Lehmann's bounds on two ¹Σ⁺ levels of two electrons on charges 3/2, 1/2, 1/2 and 1/2 (line, R = 2.5 bohr)

Two electrons move in the continuum around fixed point charges: X(1), X(2), X(3) and X(4) lie on a line in that order, with spacing R, where R = 2.5. In atomic units Ĥ = h₁ + h₂ + 1/r₁₂, with h = −∇²/2 − (3/2)/r_X(1) − (1/2)/r_X(2) − (1/2)/r_X(3) − (1/2)/r_X(4). Energies omit the Coulomb energy among the centres, 2·(1/4)/2.5 + (3/4)/2.5 + (1/4)/5 + (3/4)/5 + (3/4)/7.5 = 0.8. The point group is C∞v, of whose rotations about the z axis only multiples of 45° are used to sort the states. In the sector ¹Σ⁺ (totally symmetric), the levels are E₀ ≤ E₁ ≤ …, with each multiplet counted once. Enclose the lowest few together.

Energy bounds are rounded outwards (lower ones and ρ down, upper ones up), and certified gaps are rounded up. The height above E₀ and its percentage come from the printed bounds.

The states of h below −0.232 are counted by the eigenvalues above 1 of its Birman–Schwinger kernel. Expanding that in 1540 Sturmians, with a bound on the rest, shows that eigenvalue number 26 is at most 0.99, so there are only 25: 9×σ + 5×π + 2×δ + φ. Gaussian orbitals |i⟩ approximate those, and 4×σ + 2×π more allow for correlation. Bounds on their residuals prove h ≥ Σ eᵢ|i⟩⟨i| − 0.232(1 − P), where P projects on all 33. These are the main ones used below, with their radius about the centre of charge, their mean inverse distance from each kind of centre (which shows where they sit) and their e:

orbital | √⟨r²⟩ | ⟨1/r_X(1)⟩ | ⟨1/r_X(2)⟩ | ⟨1/r_X(3)⟩ | ⟨1/r_X(4)⟩ | e
1σ | 2.66 | 1.48 | 0.42 | 0.21 | 0.14 | −1.4990
2σ | 2.37 | 0.38 | 0.68 | 0.50 | 0.25 | −0.8672
3σ | 3.89 | 0.28 | 0.39 | 0.52 | 0.46 | −0.6557
4σ | 4.9 | 0.41 | 0.25 | 0.16 | 0.12 | −0.5235
5σ | 5.1 | 0.24 | 0.29 | 0.36 | 0.37 | −0.4417
6σ | 5.5 | 0.24 | 0.28 | 0.23 | 0.25 | −0.3864
7σ | 6.8 | 0.18 | 0.21 | 0.23 | 0.20 | −0.3159

Without repulsion a configuration has its bare energy, the sum of its e. A state with an electron outside P is only known to lie above −1.4990 − 0.232 = −1.7310, a ceiling on every bound from these orbitals. Bazley's projection restores part of the repulsion: by Cauchy–Schwarz, 1/r₁₂ is at least the operator that is (Q r₁₂ Q)⁻¹ on a set Q of configurations and 0 elsewhere, so that replacement lowers every level.

Alone in Q, a configuration is lifted by 1/⟨r₁₂⟩, which is less than its true ⟨1/r₁₂⟩, while the others stay at their bare energies. The lowest few are:

sector | configuration | bare | ⟨r₁₂⟩ | bare + 1/⟨r₁₂⟩ | ⟨1/r₁₂⟩
¹Σ⁺ | (1σ)² | −1.4990 − 1.4990 = −2.9980 | 1.479 | −2.32 | 0.926
¹Σ⁺ | 1σ 2σ | −1.4990 − 0.8672 = −2.3662 | 3.551 | −2.08 | 0.384
¹Σ⁺ | 1σ 3σ | −1.4990 − 0.6557 = −2.1547 | 5.242 | −1.96 | 0.288
¹Σ⁺ | 1σ 4σ | −1.4990 − 0.5235 = −2.0225 | 3.629 | −1.75 | 0.387
¹Σ⁺ | 1σ 5σ | −1.4990 − 0.4417 = −1.9407 | 5.924 | −1.77 | 0.246
¹Σ⁺ | 1σ 6σ | −1.4990 − 0.3864 = −1.8854 | 5.877 | −1.72 | 0.231
¹Σ⁺ | 1σ 7σ | −1.4990 − 0.3159 = −1.8149 | 7.142 | −1.67 | 0.183

That projection supplies a ρ ≤ Eₙ. Take the lowest n Ritz functions ψ of K correlated Gaussians, with upper bounds λ and residuals r = (Ĥ − λ)ψ. If their matrix of (Ĥ − x)(Ĥ − ρ) has k negative eigenvalues, then at least k levels lie between x and ρ, so Eₙ₋ₖ > x. That is Lehmann's bound. Even with half its kinetic energy, h is certified to stay above −3. So with T the electrons' kinetic energy and any s > 0, Ĥ + c ≥ (T + s)/2 for c = 6 + s/2. Dividing the product by Ĥ + c gives a weighted bound, in which (ρ + c)μ takes the place of ‖r‖² when x is near λ, for a certified μ ≥ 2⟨r|(T + s)⁻¹|r⟩. For comparison, "one by one" estimates the gap from applying that to single functions from the top down, each taking as its ρ the better of the result for the level above and Bazley's bound on it.

¹Σ⁺ has 13·14/2 (σ⊗σ) + 7·8/2 (π⊗π) + 2·3/2 (δ⊗δ) + 1·2/2 (φ⊗φ) = 123 configurations. With Q made from the lowest orbitals:

orbitals | size of Q | E₀ ≥ | E₁ ≥ | E₂ ≥
1 | 1 | −2.3662 | −2.3220 | −2.1547
2 | 3 | −2.3233 | −2.1547 | −2.0637
3 | 6 | −2.3218 | −2.0816 | −2.0225
5 | 7 | −2.3198 | −2.0815 | −2.0225
8 | 13 | −2.3111 | −2.0806 | −1.9407
12 | 25 | −2.3088 | −2.0794 | −1.8956
18 | 47 | −2.3060 | −2.0791 | −1.8947
25 | 64 | −2.3056 | −2.0790 | −1.8947
29 | 91 | −2.3010 | −2.0779 | −1.8924
33 | 123 | −2.2729 | −2.0738 | −1.8879

Take n = 2, ρ = −1.888, s = 2 and c = 7. In brackets is each Ritz value's gap to its weighted lower bound, with both rounded outwards:

K | λ₀ | λ₁ | seconds
8 | −2.209 (0.835) | −2.038 (0.749) | 0.5
16 | −2.231 (0.303) | −2.053 (0.337) | 0.9
32 | −2.235 (0.041) | −2.061 (0.110) | 1.8
64 | −2.2365 (0.0061) | −2.063 (0.017) | 5.0
128 | −2.23671 (0.00051) | −2.0638 (0.0016) | 16
256 | −2.236724 (0.000063) | −2.06385 (0.00019) | 58

At K = 256, the certified gaps compare with the estimates from the matrix's diagonal alone:

level | ‖r‖²/(ρ − λ) | unweighted gap | μ(ρ + c)/(ρ − λ) | weighted gap | one by one
E₀ | 0.0299/0.348724 ≈ 0.086 | 0.087 | 4.26×10⁻⁶·5.112/0.348724 ≈ 6.2×10⁻⁵ | 0.000063 | 0.00012
E₁ | 0.0286/0.17585 ≈ 0.16 | 0.17 | 6.12×10⁻⁶·5.112/0.17585 ≈ 0.00018 | 0.00019 | 0.00018

level | leading configurations (uncertified) | best enclosure | height above E₀
E₀ | (1σ)² 76%, 1σ 2σ 17% | [−2.236787, −2.236724] | —
E₁ | 1σ 2σ 51%, 1σ 3σ 37% | [−2.06404, −2.06385] | [0.172684, 0.172937] (±0.073%)